Temple and Lehmann bounds for a Woods–Saxon well in the s wave

In the continuum in three dimensions, H = −21∇² + V(r), in MeV and fm, with V(r) = −50/(1 + e^((r − 2)/0.5)). Bound the lowest level E with ℓ = 0, using N-term polynomials in r times r e^(−0.8r) or in r² times r e^(−0.25r²) as reduced radial functions. Errors are relative to the binding energy.

Bounds are rounded outwards (lower ones down, upper ones up). Errors and the gap come from the printed numbers.

Temple's bound, E ≥ ⟨H⟩ − σ²/(ρ − ⟨H⟩) with σ² = ⟨H²⟩ − ⟨H⟩², follows from (H − E)(H − ρ) ≥ 0. It needs a ρ above ⟨H⟩ and no higher than the rest of this sector's spectrum. Bargmann's limit on the number of levels, ∫ r max(−V, 0) dr/21 ≈ 5.730, doesn't exclude a second one, but a validated node count does, so ρ = 0. For reference, node counting gives −17.156559 < E < −17.156558. The tables give the N-term Ritz upper bound, that state's variance and Temple bound, and Lehmann's lower bound. Brackets give errors from the middle of the node count's interval.

For u = r e^(−0.8r), Hu/u = 33.6/r − 13.44 − 50/(1 + e^(2r − 4)). ⟨1/r⟩ = 4/5 = 0.8 and ⟨1/(1 + e^(2r − 4))⟩ ≈ 0.572969, so ⟨H⟩ ≈ −15.2085. The square is 1128.96/r² − 903.168/r + 180.6336 − 3360/(r(1 + e^(2r − 4))) + 1344/(1 + e^(2r − 4)) + 2500/(1 + e^(2r − 4))², so ⟨H²⟩ ≈ 1445.069 − 722.534 + 180.634 − 2022.126 + 770.071 + 1073.803 ≈ 724.92 and σ² ≈ 493.62. Temple subtracts 493.62/15.208 ≈ 32.46.
With u normalized and ru added, the matrices of 1, H and H² are S ≈ [[1, 1.875], [1.875, 4.6875]], H ≈ [[−15.2085, −29.0176], [−29.0176, −39.1509]] and G ≈ [[724.915, 36.3164], [36.3164, 1512.95]]. From the unrounded entries, Ritz's equation is λ² + 1.38635λ − 210.428 ≈ 0. Lehmann's bound, the best Temple bound in the span, is the root below ρ of det(G − ρH − λ(H − ρS)), here λ² − 199.854λ − 4442.26 ≈ 0.
N | Ritz | its σ² | its Temple bound | Lehmann
1 | −15.2 (11%) | 494 | −47.7 (178%) | −47.7 (178%)
2 | −15.2 (11%) | 455 | −45.2 (163%) | −20.2 (18%)
3 | −16.41 (4.4%) | 81.5 | −21.4 (25%) | −18.6 (8.4%)
4 | −17.00 (0.91%) | 31.6 | −18.9 (10%) | −18.3 (6.7%)
6 | −17.075 (0.48%) | 60.4 | −20.7 (21%) | −17.59 (2.5%)
8 | −17.137 (0.11%) | 2.76 | −17.30 (0.84%) | −17.27 (0.66%)
At N = 8 (1.9 s), the Ritz state's innermost 1% of probability carries 20% of σ², and its outermost 1% carries 13%.

For u = r e^(−0.25r²), Hu/u = 31.5 − 5.25r² − 50/(1 + e^(2r − 4)). ⟨r²⟩ = 3 and ⟨1/(1 + e^(2r − 4))⟩ ≈ 0.6527722, so ⟨H⟩ ≈ −16.88861. The square is 992.25 − 330.75r² + 27.5625r⁴ − 3150/(1 + e^(2r − 4)) + 525r²/(1 + e^(2r − 4)) + 2500/(1 + e^(2r − 4))², so ⟨H²⟩ ≈ 992.2500 − 992.2500 + 413.4375 − 2056.2323 + 724.0616 + 1214.6698 ≈ 295.9366 and σ² ≈ 10.711. Temple subtracts 10.711/16.889 ≈ 0.6342.
Adding r²u gives S ≈ [[1, 3], [3, 15]], H ≈ [[−16.8886, −53.2082], [−53.2082, −59.1255]] and G ≈ [[295.937, 970.875], [970.875, 6123.72]]. From the unrounded entries, Ritz's equation is λ² − 1.13247λ − 305.428 ≈ 0. Lehmann's is λ² − 9.60475λ − 474.543 ≈ 0.
N | Ritz | its σ² | its Temple bound | Lehmann
1 | −16.888 (1.6%) | 10.7 | −17.53 (2.2%) | −17.53 (2.2%)
2 | −16.919 (1.4%) | 11.9 | −17.63 (2.8%) | −17.51 (2.1%)
3 | −17.111 (0.27%) | 2.99 | −17.29 (0.78%) | −17.239 (0.48%)
4 | −17.1471 (0.055%) | 0.628 | −17.184 (0.16%) | −17.178 (0.12%)
6 | −17.15556 (0.0058%) | 0.0656 | −17.1594 (0.017%) | −17.1587 (0.012%)
8 | −17.15635 (0.0012%) | 0.0194 | −17.15749 (0.0054%) | −17.15702 (0.0027%)
At N = 8 (1.7 s), the Ritz state's innermost 1% of probability carries 14% of σ², and its outermost 1% carries 49%.

With ρ = 0, the tables give at best −17.15702 ≤ E ≤ −17.15635, a gap of 0.0039%.